Casimir bounds for a Heisenberg magnet on the infinite Lieb lattice

Site i has spin sᵢ and spin vector Sᵢ (ħ = 1), for which its name also stands. Letters name the sites of a cell, subscripts give the cell's coordinates, and H is the sum of h over all translations. Enclose the ground-state energy per cell, e₀, for
  (a) h = 2a₀₀·b₀₀ + 2a₀₀·c₀₀ + a₁₀·b₀₀ + a₀₁·c₀₀, with spin 5/2 on site a; 1/2 on sites b and c
  (b) h = a₀₀·b₀₀ + a₀₀·c₀₀ + 3a₁₀·b₀₀ + 3a₀₁·c₀₀, with all spins 1/2
  (c) h = 4a₀₀·b₀₀ + 4a₀₀·c₀₀ + 3a₁₀·b₀₀ + 3a₀₁·c₀₀, with all spins 1/2
  (d) h = −a₀₀·b₀₀ − a₀₀·c₀₀ + 3a₁₀·b₀₀ + 3a₀₁·c₀₀, with all spins 1

Bounds are rounded outwards (lower ones down, upper ones up). Percentages come from the rounded numbers as printed.

(a) Giving each term its own lowest eigenvalue, e₀ ≥ −21/2. Larger blocks can do better, and the addition of angular momenta solves some of them. Translates of a term count as the same term.

If the spins of two groups of sites add up to p ≥ q, the scalar product of their spin vectors is at least −q(p + 1). Allowing stars (a site with some of its neighbours), write h as the sum of the left sides in
  a₀₀·(b₀₀ + c₀₀) ≥ −1·(7/2) = −7/2
  b₀₀·(a₀₀ + a₁₀) ≥ −(1/2)·6 = −3
  c₀₀·(a₀₀ + a₀₁) ≥ −3
The shared terms add up: 1 + 1 = 2 for a₀₀·b₀₀, a₀₀·c₀₀. So e₀ ≥ −19/2 = −9.5.

For an upper bound, take the state, repeated in every cell, with
  a₀₀ and b₀₀ + c₀₀ (spin 1) coupled to spin 3/2 up, with scalar product −7/2 and ⟨a₀₀ᶻ⟩ = 21/10, ⟨b₀₀ᶻ⟩ = ⟨c₀₀ᶻ⟩ = −3/10
In a group of sites at its largest spin p, Sᵢ acts as sᵢ/p times the group's spin, and an inner bond gives sᵢsⱼ. The moments follow from a rule: if spins p and q are coupled to total spin S with Sᶻ = S, the first has the mean z component [S(S+1) + p(p+1) − q(q+1)]/(2S + 2). A bond between separate factors of the state gives ⟨Sᵢᶻ⟩⟨Sⱼᶻ⟩. This gives ⟨h⟩ = 2·(−7/4) + 2·(−7/4) + (−3/10)·(21/10) + (−3/10)·(21/10) = −8.26.

Hence −9.5 ≤ e₀ ≤ −8.26, a gap of 15% of the trial energy's depth below the spectrum's mean (at 0).

(b) Term by term, e₀ ≥ −6.

Allowing stars, write h as the sum of the left sides in
  2a₁₁·(c₁₀ + b₀₁) ≥ −2·(1/2)·2 = −2
  a₁₁·(c₁₀ + b₀₁ + b₁₁ + c₁₁) ≥ −(1/2)·3 = −3/2
Here 2 + 1 = 3 for a₀₁·c₀₀, a₁₀·b₀₀. So e₀ ≥ −7/2 = −3.5.

For an upper bound, take the state, repeated in every cell, with
  c₁₀ + b₀₁ (spin 1) and a₁₁ coupled to spin 1/2 up, with scalar product −1 and ⟨c₁₀ᶻ⟩ = ⟨b₀₁ᶻ⟩ = 1/3, ⟨a₁₁ᶻ⟩ = −1/6
This gives ⟨h⟩ = (−1/6)·(1/3) + (−1/6)·(1/3) + 3·(−1/2) + 3·(−1/2) = −28/9 ≤ −3.1111.

Hence −3.5 ≤ e₀ ≤ −3.1111, a gap of 13% of the trial energy's depth below the spectrum's mean (at 0).

(c) Term by term, e₀ ≥ −21/2.

Allowing stars, write h as the sum of the left sides in
  a₀₀·(b₀₀ + c₀₀) ≥ −(1/2)·2 = −1
  3a₁₁·(c₁₀ + b₀₁ + b₁₁ + c₁₁) ≥ −3·(1/2)·3 = −9/2
Here 1 + 3 = 4 for a₀₀·b₀₀, a₀₀·c₀₀. So e₀ ≥ −11/2 = −5.5.

For an upper bound, take the state, repeated in every cell, with
  b₀₀ + c₀₀ (spin 1) and a₀₀ coupled to spin 1/2 up, with scalar product −1 and ⟨a₀₀ᶻ⟩ = −1/6, ⟨b₀₀ᶻ⟩ = ⟨c₀₀ᶻ⟩ = 1/3
This gives ⟨h⟩ = 4·(−1/2) + 4·(−1/2) + 3·(1/3)·(−1/6) + 3·(1/3)·(−1/6) = −13/3 ≤ −4.3333.

Hence −5.5 ≤ e₀ ≤ −4.3333, a gap of 27% of the trial energy's depth below the spectrum's mean (at 0).

(d) Term by term, e₀ ≥ −14.

Allowing stars, write h as the sum of the left sides in
  −a₀₀·b₀₀ ≥ −1
  −a₀₀·c₀₀ ≥ −1
  3a₁₁·(c₁₀ + b₀₁) ≥ −3·1·3 = −9
So e₀ ≥ −11.

For an upper bound, take the state, repeated under the translations (x, y) with x + y even, with
  a₁₂ and c₁₁ + b₀₂ (spin 2) coupled to spin 1 up, with scalar product −3 and ⟨c₁₁ᶻ⟩ = ⟨b₀₂ᶻ⟩ = 3/4, ⟨a₁₂ᶻ⟩ = −1/2
  a₂₂ and c₂₁ + b₁₂ (spin 2) coupled to spin 1 down, with scalar product −3 and ⟨c₂₁ᶻ⟩ = ⟨b₁₂ᶻ⟩ = −3/4, ⟨a₂₂ᶻ⟩ = 1/2
Two cells give e₀ ≤ [−(1/2)·(3/4) − (1/2)·(3/4) + 3·(−3/2) + 3·(−3/2) − (−1/2)·(−3/4) − (−1/2)·(−3/4) + 3·(−3/2) + 3·(−3/2)]/2 = −39/4 = −9.75.

Hence −11 ≤ e₀ ≤ −9.75, a gap of 13% of the trial energy's depth below the spectrum's mean (at 0).